Weighted clusters for the transverse-field Ising antiferromagnet on a 1/2-depleted face-centred cubic lattice, J = (1, 0.5, 0.2), h = 1.2

Spins 1/2 with Pauli matrices X, Y, Z sit on an infinite face-centred cubic lattice with 1/2 of its sites removed. Its 3D cell has three sites (A1, A2, B), and B(−1,0,0) is B shifted by (−1,0,0) cells. Each cell's seven bonds form three symmetry classes:
class 1, J₁ = 1: A1–B, A1–B(−1,0,0), A2–B, A2–B(−1,0,0) (making one-dimensional strands)
class 2, J₂ = 0.5: A1–A2 (making dimers)
class 3, J₃ = 0.2: A1–A2(0,−1,0), A1–A2(0,−1,−1) (making chains)
H = Σ J ZᵢZⱼ − h Σ Xᵢ counts each bond once, with h = 1.2. Bound the ground-state energy per site, e.

Bounds are rounded outwards (lower ones down, upper ones up), and a tiny safety margin can shift even round values. Gaps and percentages come from the printed numbers.

Let z₁, z₂, z₃ be the means of ⟨ZZ⟩ over each class and x(A), x(B) those of ⟨X⟩ over each letter's sites. Then e = (4/3)z₁ + (1/6)z₂ + (2/15)z₃ − 0.8 x(A) − 0.4 x(B). A site's X term anticommutes with its half of its bonds, of norm 1.45 at an A site and 2 at a B site. Their squares add, so e ≥ −(2/3)√(1.2² + 1.45²) − (1/3)√(1.2² + 2²) ≥ −2.0323.

Any state bounds e from above. These repeat a unit along the given cell vectors, perhaps with commuting or disjoint gates on top, so that interval arithmetic can evaluate them on the infinite lattice.
optimized unit | repeated by | e ≤
six unentangled spins | (1,0,0) (0,2,1) (0,0,1) | −1.5999
six spins with 14 commuting gates exp(−iθSᶻSᶻ), one a bond, in local axes | (1,0,0) (0,2,1) (0,0,1) | −1.6073
two 12-site clusters | (2,0,−1) (0,2,1) (0,0,2) | −1.6066
one 12-site cluster joined by three 4-site gates | (1,0,1) (1,0,−1) (0,2,1) | −1.6077

For Anderson's cluster bound, spread one cell's total couplings, 4 for z₁, 0.5 for z₂, 0.4 for z₃, −2.4 for x(A) and −1.2 for x(B), over the matching terms in a cluster, to make an operator W. Averaged over its symmetry copies, ⟨W⟩ = 3e in the ground state, so e ≥ λ/3 for its lowest eigenvalue λ. The weights can be tuned, and other terms added with weights that cancel over equivalent places, since neither changes that average. These are five of 38 clusters tried with tuned weights, each the best trade-off of bound and simplicity in its size range, except III, picked as a weaker contrast:
I, A1 with its five neighbours: A1, A2, B, B(−1,0,0), A2(0,−1,0), A2(0,−1,−1)
II, a triangle with five of its seven neighbours: A1, A2, B, B(−1,0,0), A1(1,0,0), A2(1,0,0), A1(0,1,0), A2(0,−1,−1)
III, a class-2 bond with its six neighbours: A1, A2, B, B(−1,0,0), A1(0,1,0), A2(0,−1,0), A1(0,1,1), A2(0,−1,−1)
IV, B with its four neighbours and six further sites: B, A1, A2, A1(1,0,0), A2(1,0,0), B(1,0,0), B(−1,0,0), A1(0,1,0), A2(1,−1,0), A2(0,−1,−1), A1(1,1,1)
V, a triangle with its seven neighbours and three further sites: A1, A2, B, B(−1,0,0), A1(1,0,0), A2(1,0,0), B(1,0,0), A2(0,−1,0), A1(0,1,1), A1(0,1,0), A2(0,−1,−1), A1(−1,0,0), A2(−1,0,0)

The table has certified lower bounds on e, with the number of free weights in brackets. The gap is from a row's best bound to the best trial state's energy, relative to that energy's magnitude, 1.6077.
cluster | sites | bonds by class | equal weights | tuned weights | added pair terms | added three-site terms | gap | seconds
I | 6 | 4+1+2 | −1.7480 | −1.6306 (3) | −1.6306 (5) | −1.6306 (12) | 1.4% | 0.3
II | 8 | 6+2+2 | −1.6985 | −1.6172 (6) | −1.6166 (12) | −1.6164 (35) | 0.54% | 0.9
III | 8 | 4+1+4 | −1.8220 | −1.6254 (1) | none free | none free | 1.1% | 0.4
IV | 11 | 8+2+4 | −1.7390 | −1.6122 (3) | −1.6119 (5) | −1.6118 (12) | 0.26% | 2
V | 13 | 10+3+4 | −1.7111 | −1.6103 (13) | −1.6096 (66) | not run | 0.12% | 59
On V, tuned weights close 97% of the gap from −1.7111 and added pair terms 0.68%.

Number the sites of IV from 1 to 11. Each row's terms share its weight evenly.
for | terms | equal weight | mean in a ground state of that W | tuned weight
z₁ | 1–2, 1–3, 1–4, 1–5 | 2 | −0.878 | 2.9
z₁ | 2–7, 3–7, 4–6, 5–6 | 2 | −0.829 | 1.1
z₂ | 2–3, 4–5 | 0.5 | 0.813 | 0.5
z₃ | 2–10, 3–8, 4–9, 5–11 | 0.4 | −0.275 | 0.4
x(A) | 2, 3, 4, 5 | −1.2 | 0.419 | −2.2
x(A) | 8, 9, 10, 11 | −1.2 | 0.958 | −0.2
x(B) | 1 | −0.4 | 0.242 | −0.9
x(B) | 6, 7 | −0.8 | 0.439 | −0.3
Equal weights let x(A) be 0.419 on site 2 but 0.958 on the equivalent site 8. Tuning gives these two terms the weights −0.55 and −0.050, and both means become 0.596 in a mixture of the tuned W's lowest states. With these rounded weights, interval Cholesky factorization proves W ≥ −4.8367, so e ≥ −1.6123. The table's −1.6122 comes from a separate certificate, with the weights tuned to seven decimals.

The best lower bound is the table's entry for V with added pair terms, whose certificate isn't printed. So −1.6096 ≤ e ≤ −1.6077. Diagonalizing 12 sites with periods (1,0,1) (1,0,−1) (0,2,1) gives an uncertified −1.6100, which the lower bound rules out for the infinite lattice.

Retuning cluster IV, without added terms, at other values of h gives these bounds, beside some of its uncertified means:
h | e ≥ | x(A) | x(B)
0.45 | −1.3439 | 0.23 | 0.12
0.7 | −1.4060 | 0.36 | 0.19
0.95 | −1.4949 | 0.48 | 0.28
1.45 | −1.7615 | 0.72 | 0.55
1.7 | −1.9438 | 0.83 | 0.70
2.2 | −2.3714 | 0.92 | 0.86
Used as a trial state at another h, the original ground state has energy e + (−(2/3)x(A) − (1/3)x(B))(h − 1.2), which can't be below that row's bound. Since e ≤ −1.6077, h = 1.45 gives (2/3)x(A) + (1/3)x(B) ≤ (−1.7615 + 1.6077)/(−0.25) ≤ 0.616 and h = 0.95 gives (2/3)x(A) + (1/3)x(B) ≥ (−1.4949 + 1.6077)/0.25 ≥ 0.451.